The anatomy of a DQG certificate for quartet AlC, (7e, 8o)

The bond length is set to 1.97 Å. H is the Coulomb Hamiltonian of 7 electrons in the 8 natural orbitals of a ⁴A₂ CASSCF/def2-SVP solution, with 6 inner orbitals (4 a₁, 1 b₁, 1 b₂) kept full. This finite model is defined by its integrals in double precision, and its lower bounds say nothing about the continuum.

Orbitals (C2v labels; main atomic weights):
1 (a₁): σ; C 2s 65%, Al 3s 15%
2 (a₁): σ on Al; Al 3s 72%, Al 3p 15%
3 (a₁): σ on C; C 2p 74%, C 2s 11%
4 (b₁), 5 (b₂): π; C 2p 85%, Al 3p 14%
6 (b₁), 7 (b₂): π*; Al 3p 84%, C 2p 13%
8 (a₁): σ*; Al 3p 52%, C 2p 15%, non-valence 10%

The determinant Φ with occupations |22111000⟩ and unpaired spins up lies at −279.5259 hartree. E is H's lowest quartet eigenvalue, in millihartree (mEh) from there, and −E will be called the correlation energy. Which spin and symmetry blocks of the D, Q and G conditions carry the lower bound, and which squares hold its slack?

Energy bounds are rounded outwards (lower ones down, upper ones up). The gaps and percentages that follow come from the printed numbers, except the channels' shares in Φ and Ψ, which are rounded to add up to 100%.

⟨H⟩ is linear in the one- and two-electron density matrices (the moments), so its minimum under conditions that every state obeys is a lower bound, here certified in interval arithmetic. The minimizing moments are called the optimum. With annihilators a, occupations n = a†a and their total N, ⟨B†B⟩ ≥ 0 for any linear combination B of monomials aa (D), a†a† (Q) or a†a (G). For aaa (T1) or a†aa (T2), the three-electron terms cancel in ⟨B†B + BB†⟩ ≥ 0. T2′ is ⟨B†B + CC†⟩ ≥ 0, where C is of type a†aa and B adds single annihilators to it. The moments are averaged over the quartet (Φ's and Ψ's below, too), and obey the sum rules ⟨S²⟩ = 15/4 and ⟨X(N − 7)⟩ = 0 for X = 1 or a†a. So the 7 electrons form 6 singlet and 15 triplet pairs, and the 9 holes 21/2 and 51/2. The singlet operators are P(p,q) = (a_p↑a_q↓ + a_q↑a_p↓)/√2, P(p,p) = a_p↑a_p↓ and C(p,q) = (a†_p↑a_q↑ + a†_p↓a_q↓)/√2, and the triplets are represented by R(p,q) = a_p↑a_q↑ and M(p,q) = a†_p↑a_q↓. Each condition thus splits into a singlet and a triplet channel, which are matrices with a row for each operator.

Full CI (352 ⁴A₂ functions) gives a state Ψ with the leading weights |22111000⟩ 0.915, |20111200⟩ 0.016, |20111020⟩ 0.016, |21201100⟩ 0.0088, |21210010⟩ 0.0088, |12111001⟩ 0.0023 and occupations 1.978, 1.892, 1.011, 0.991, 0.991, 0.058, 0.058, 0.020. Ψ proves E ≤ −54.44 and is numerically exact, so a lower bound's gap to that is its own slack. DQG gives E ≥ −91.7 in 0.2 s, a gap of 37.26 mEh, or 68% of the correlation energy.

The multipliers found write H − L = Σ w B†B, with L the bound and w ≥ 0 in mEh, up to the sum rules and the spin average. So in Φ the squares add up to −L = 91.7 mEh. These are the largest, with the leading terms of each normalized B (all such details are uncertified).
block | terms of B that annihilate Φ | its other terms | w | ⟨B†B⟩ in Φ | product
G singlet A₁ | 0.39 C(1,8) + 0.34 C(3,8) − 0.28 C(6,6) + … | −0.33 C(2,2) + 0.18 C(3,3) + 0.17 C(4,4) + 0.17 C(5,5) + 0.12 C(6,4) + … | 982 | 0.029 | 28.5
D singlet A₁ | 0.52 P(8,8) + 0.49 P(6,6) + 0.49 P(7,7) + … | 0.21 P(2,2) + 0.08 P(2,3) + 0.06 P(1,1) − 0.05 P(1,2) | 168 | 0.054 | 9.07
G singlet B₁ | 0.74 C(2,6) + 0.61 C(1,4) + 0.13 C(8,6) + … | 0.17 C(6,2) + 0.09 C(4,1) − 0.04 C(4,2) + … | 213 | 0.034 | 7.24
G singlet B₂ | 0.74 C(2,7) − 0.61 C(1,5) + 0.13 C(8,7) + … | 0.17 C(7,2) − 0.09 C(5,1) + 0.04 C(5,2) + … | 213 | 0.034 | 7.24
That is 57% of the sum.

In Ψ they add up to the gap, and the bound would be exact if every B annihilated Ψ. These are the largest there.
block | terms of B that annihilate Φ | its other terms | w | ⟨B†B⟩ in Ψ | product
G singlet A₁ | 0.39 C(1,8) + 0.34 C(3,8) − 0.28 C(6,6) + … | −0.33 C(2,2) + 0.18 C(3,3) + 0.17 C(4,4) + 0.17 C(5,5) + 0.12 C(6,4) + … | 982 | 0.0058 | 5.70
G triplet A₁ | 0.90 M(1,8) − 0.23 M(8,8) + 0.20 M(3,8) + … | −0.07 M(3,2) − 0.07 M(8,3) − 0.06 M(8,1) − 0.06 M(6,4) + 0.06 M(7,5) + … | 347 | 0.0068 | 2.36
D triplet A₁ | 0.90 R(1,8) + 0.38 R(3,8) + 0.14 R(4,6) + … | −0.02 R(2,3) + 0.01 R(1,2) | 532 | 0.0033 | 1.76
G triplet A₁ | 0.83 M(1,2) + 0.43 M(1,1) + 0.19 M(8,8) + … | 0.02 M(3,3) − 0.02 M(3,1) + 0.01 M(3,2) − 0.01 M(8,3) + … | 256 | 0.0062 | 1.59
That is 31% of the sum.

Each channel's share of those two sums, over all its squares before rounding, and the bound without it:
channel | rows | in Φ | in Ψ | E ≥ without it | factor on the gap
D singlet | 36 | 16% | 13% | −108.3 | ×1.45
D triplet | 28 | < 1% | 7% | −93.4 | ×1.05
Q singlet | 36 | 12% | 12% | −117.3 | ×1.69
Q triplet | 28 | < 1% | < 1% | −91.7 | ×1.00
G singlet | 64 | 58% | 48% | −976 | ×24.7
G triplet | 64 | 14% | 20% | −102.8 | ×1.30

Without the G singlet, the optimum violates G, for example on orbitals 1 [σ], 2 [σ on Al] and 4 [π]. Take B₁ = a†₂↑a₄↑ and B₂ = a†₁↑a₄↑.
rounded mean of | Ψ | optimum
B₁†B₁ = (1−n₂↑)n₄↑ = n₄↑ − n₂↑n₄↑ | 0.025 | 0.109
B₂†B₂ = (1−n₁↑)n₄↑ = n₄↑ − n₁↑n₄↑ | 0.005 | 0.065
B₁†B₂ = −n₄↑a†₁↑a₂↑ | −0.001 | 0.173
In the last column the cross term's size exceeds the Cauchy–Schwarz limit √(0.109×0.065) = 0.084. For B = B₁ − B₂, ⟨B†B⟩ = 0.109 + 0.065 − 2×0.173 = −0.172, against 0.032 in Ψ.

Without the Q singlet, the optimum violates Q, for example on orbitals 1 [σ] and 4 [π]. Take B₁ = a†₁↑a†₁↓ and B₂ = a†₄↑a†₄↓.
rounded mean of | Ψ | optimum
B₁†B₁ = (1−n₁↑)(1−n₁↓) = 1 − n₁↑ − n₁↓ + n₁↑n₁↓ | 0.003 | 0.029
B₂†B₂ = (1−n₄↑)(1−n₄↓) = 1 − n₄↑ − n₄↓ + n₄↑n₄↓ | 0.015 | −0.004
B₁†B₂ = a₁↓a₁↑a†₄↑a†₄↓ = a†₄↑a†₄↓a₁↓a₁↑ | −0.001 | −0.092
The last column's −0.004 for B₂ is already impossible, and the cross term makes it worse. For B = B₁ + B₂, ⟨B†B⟩ = 0.029 − 0.004 − 2×0.092 = −0.159, against 0.016 in Ψ.

Without the D singlet, the optimum violates D, for example on orbitals 5 [π] and 7 [π*]. Take B₁ = a₅↓a₅↑ and B₂ = a₇↓a₇↑.
rounded mean of | Ψ | optimum
B₁†B₁ = n₅↑n₅↓ | 0.006 | 0.031
B₂†B₂ = n₇↑n₇↓ | 0.019 | 0.012
B₁†B₂ = a†₅↑a†₅↓a₇↓a₇↑ | 0.000 | −0.078
In the last column the cross term's size exceeds the Cauchy–Schwarz limit √(0.031×0.012) = 0.019. For B = B₁ + B₂, ⟨B†B⟩ = 0.031 + 0.012 − 2×0.078 = −0.113, against 0.025 in Ψ.

Without the G triplet, the optimum violates G, for example on orbitals 1 [σ] and 2 [σ on Al]. For B = a†₁↑a₂↓, B†B = (1−n₁↑)n₂↓ = n₂↓ − n₁↑n₂↓ has the mean 0.008 in Ψ, but −0.012 in that optimum.

Without the D triplet, the optimum violates D, for example on orbitals 1 [σ] and 8 [σ*]. For B = a₈↑a₁↑, B†B = n₁↑n₈↑ has the mean 0.005 in Ψ, but −0.003 in that optimum.

Dropping a single symmetry block of G gives these lower bounds, and factors on the gap.
symmetry | rows | singlet | triplet
A₁ | 24 | −929 (×23.5) | −101.6 (×1.27)
A₂ | 8 | −94.4 (×1.07) | −91.7 (×1.00)
B₁ | 16 | −106.2 (×1.39) | −92.3 (×1.02)
B₂ | 16 | −106.2 (×1.39) | −92.3 (×1.02)

Adding three-index channels to DQG, one at a time:
added | rows | E ≥ | gap closed | seconds
T1 doublet | 168 | −75.7 | 43% | 0.3
T1 quartet | 56 | −91.3 | 1.1% | 0.2
T2′ doublet | 520 | −57.78 | 91% | 1.5
T2′ quartet | 224 | −82.3 | 25% | 0.3
all four | 968 | −57.76 | 91% | 2.0